Cutting triphenylene into fragments: lower bounds in the Hubbard model

The molecule is C₁₈H₁₂, with the SMILES c1ccc2c(c1)c1ccccc1c1ccccc21. Its 18 carbons, numbered in that order, have one π orbital each, and the 21 bonds are 1–2–3–4–5–6, 7–8–…–18, 1–6, 4–18, 5–7, 7–12 and 13–18. The Hamiltonian is H = −t Σ hᵢⱼ + U Σ nᵢ↑nᵢ↓, where hᵢⱼ = Σσ (c†ᵢσ cⱼσ + h.c.) hops along a bond. Here t = 1 and U = 2, so energies are in units of t.

We bound E₀, the lowest energy of this finite lattice model with 18 π electrons, using interacting pieces of at most six atoms.

Bounds are rounded outwards (lower ones down, upper ones up), unless marked “about”. Gaps and percentages come from the printed numbers.

From above, the best determinant found gives −16.274 and a matrix-product state of bond dimension 200 gives E₀ ≤ −17.301, with a hopping energy of −24.0. For a lower bound, put xᵢ = nᵢ − 1 and qᵢ = xᵢ²/2. Since Σxᵢ = 0, the on-site terms equal 2Σqᵢ. If H is cut into pieces, E₀ is at least the sum of their lowest eigenvalues, each taken over all electron numbers N and spins S (Anderson's bound).

Start with the connected triples. Each term is shared equally among those of the 30 pieces that contain it. Like pieces share a row.

piece | how many | N, S | energy ≥
−(1/2)(h₁₂ + h₂₃) + (2/3)(q₁ + q₂) + (1/2)q₃ | 6 | 3, 1/2 | −1.075
−(1/2)h₁₆ − (1/3)h₅₆ + (2/3)q₁ + (1/4)q₅ + (1/2)q₆ | 6 | 3, 1/2 | −0.929
−(1/3)h₃₄ − (1/4)h₄₅ + (1/2)q₃ + (1/4)(q₄ + q₅) | 12 | 3, 1/2 | −0.650
−(1/4)(h₄₅ + h₅₇) + (1/4)(q₄ + q₅ + q₇) | 6 | 3, 1/2 | −0.566

So E₀ ≥ −6×1.075 − 6×0.929 − 12×0.650 − 6×0.566 = −23.220. The pieces' ground states disagree: ⟨h₃₄⟩ is 1.10 in {2, 3, 4} but 1.53 in {3, 4, 18} (the symmetry-averaged trial state has 1.16), and ⟨q₄⟩ is 0.106 in {2, 3, 4} but 0.212 in {4, 5, 18} (the trial state has 0.195). Moving a little of a term to the piece where it contributes the higher energy raises the sum.

The next table tunes the shares, then adds a free-electron piece that spans the whole graph (its minimum is −Σ|one-electron levels|), and then lets overlapping pieces trade terms Sᵢ·Sⱼ, xᵢxⱼ and longer hops that cancel in the sum.

pieces | how many | atoms in each | equal | tuned | free piece | trades | gap/hopping energy | seconds
bonds | 21 | 2 | −33.98 | −33.96 | −23.11 | −23.11 | 24% | 0.9
stars (an atom and its neighbours) | 18 | 3–4 | −21.19 | −19.73 | −19.63 | −19.63 | 9.7% | 1.0
connected triples | 30 | 3 | −23.22 | −22.06 | −20.29 | −20.23 | 12% | 1.8
hexagons | 4 | 6 | −20.78 | −20.69 | −19.16 | −19.08 | 7.4% | 7.0
connected sets of four | 51 | 4 | −23.67 | −19.53 | −19.40 | −18.62 | 5.5% | 11
bonds with all their neighbours | 21 | 4–6 | −21.37 | −19.43 | −19.29 | −18.15 | 3.5% | 22

For the bonds with all their neighbours, the three steps remove 48%, 3% and 28% of the equal shares' gap. The connected sets of four end above the hexagons, although the latter have up to six atoms. Without the free piece, the tuned bonds do worse than simply dropping U, which gives about −25.27.

Here is a whole certificate on the hexagons, with the shares from the column “trades” rounded. Copies are images under the symmetries of H. A piece's slack is its mean in the symmetry-averaged trial state less its bound.

piece | copies | N, S | energy ≥ | slack
−h₁₂ − 0.1(h₁₄ + h₂₅) − 0.95(h₁₆ + h₂₃) − 0.6(h₃₄ + h₅₆) − 0.05h₃₆ − 0.2h₄₅ + 2(q₁ + q₂ + q₃ + q₆) + 1.5(q₄ + q₅) + 0.15x₄x₅ − 0.05S₄·S₅ | 3 | 6, 0 | −3.388 | 0.277
−0.15(h₄₅ + h₄,₁₈ + h₅₇ + h₇,₁₂ + h₁₂,₁₃ + h₁₃,₁₈) − 0.05(h₄,₁₂ + h₅,₁₃ + h₇,₁₈) + 0.5(q₄ + q₅ + q₇ + q₁₂ + q₁₃ + q₁₈) − 0.15(x₄x₅ + x₇x₁₂ + x₁₃x₁₈) + 0.05(S₄·S₅ + S₇·S₁₂ + S₁₃·S₁₈) | 1 | 6, 0 | −0.579 | 0.393
0.1(h₁₄ + h₂₅ + h₇,₁₀ + h₉,₁₂ + h₁₃,₁₆ + h₁₅,₁₈) − 0.05(h₁₆ + h₂₃ + h₈₉ + h₁₀,₁₁ + h₁₄,₁₅ + h₁₆,₁₇) − 0.4(h₃₄ + h₅₆ + h₇₈ + h₁₁,₁₂ + h₁₃,₁₄ + h₁₇,₁₈) + 0.05(h₃₆ + h₄,₁₂ + h₅,₁₃ + h₇,₁₈ + h₈,₁₁ + h₁₄,₁₇) − 0.65(h₄₅ + h₇,₁₂ + h₁₃,₁₈) − 0.85(h₄,₁₈ + h₅₇ + h₁₂,₁₃) | 1 | free | −8.373 | 0.591

So E₀ ≥ −3×3.388 − 0.579 − 8.373 = −19.116. The slacks of all copies add up to 1.815, which is this certificate's gap, and 46% of that lies in the piece on {1, 2, 3, 4, 5, 6} and its images. The best entry in the table of all the cuts gives −18.15 ≤ E₀ ≤ −17.301.